Onsager's bound for 32 ions in an anisotropic harmonic trap

32 classical point ions move in three dimensions: 15 of kind A (charge q = 1), 15 of kind B (charge q = 4) and 2 of kind C (charge q = 6). A pair at distance r has the energy qq′/r, and the trap gives each particle q(x² + 2y² + 2z²)/2. Enclose the lowest energy E₀.

Bounds are rounded outwards (lower ones down, upper ones up), and the balanced spring constants down. Gaps come from the printed bounds, and shares of the gap are rounded so that they add up.

Onsager's idea is to smear each charge over a ball of radius a. By Newton's theorem that can only lower the repulsions, and it adds the self-energy 3q²/(5a). The result is a charged fluid, whose energy is convex in its density, so it can't lie below the fluid's equilibrium.

The fluid. A uniform ellipsoid with charge Q = 87 cancels the trap if its semi-axes have the product 3Q/5 = 261/5 and its depolarizing factors are 1/5, 2/5 and 2/5. The semi-axes X, Y, Z = 5.42354, 3.10238, 3.10238 balance spring constants of 0.99999, 1.99998, 1.99998, just below the true ones, which keeps the bound valid. Its energy is 0.9Q² R_F(X², Y², Z²) = 6812.1 × 0.260205 ≈ 1772.54, with Carlson's elliptic integral.

Smearing also raises a particle's trap energy by (1/2)qa². The two costs are least at a³ = (3/5)q, when the ball has the fluid's density, and then total 0.9q²/a. The table uses the unrounded a.
kind | a | cost each | cost in all
A | 0.8434 | 1.06707 | 16.01
B | 1.3389 | 10.75537 | 161.33
C | 1.5326 | 21.14029 | 42.28
Subtracting 219.62 gives E₀ ≥ 1552.92.

The best of 300 numerical descents gives 1552.92 ≤ E₀ ≤ 1556.44. Smearing adds 29.28 to each of its second moments Σqx², which the table compares with the fluid's.
axis | fluid's edge | farthest particle | fluid's moment | crystal's | smeared crystal's
x | 5.42 | 4.41 | 511.8 | 484.0 | 513.3
y | 3.10 | 2.23 | 167.5 | 138.4 | 167.7
z | 3.10 | 2.42 | 167.5 | 138.4 | 167.7

Overlapping balls account for 11.8% of the gap (uncertified, from unrounded values): 8 AA pairs within 1.69, the closest at 1.30 (0.2%); 52 AB pairs within 2.18, the closest at 1.76 (1.8%); 13 AC pairs within 2.38, the closest at 2.00 (0.7%); 27 BB pairs within 2.68, the closest at 2.12 (7.4%); 6 BC pairs within 2.87, the closest at 2.46 (1.3%) and 1 CC pair within 3.07, the closest at 2.65 (0.4%). The rest is the smeared crystal's energy above the fluid's. Relative to the correlation energy, 216.1, by which the crystal undercuts the 1772.54 of the fluid, the gap is 1.6%. Other shapes, each at its best size, do no better:
smearing | lower bound | gap
hollow spheres | 1541.9 | 6.7%
Gaussian clouds | 1545.4 | 5.1%
balls of one radius, 1.311 | 1548.12 | 3.9%

By the virial theorem the trap holds a third of E₀, so in any ground state its energy is between 517.64 and 518.82.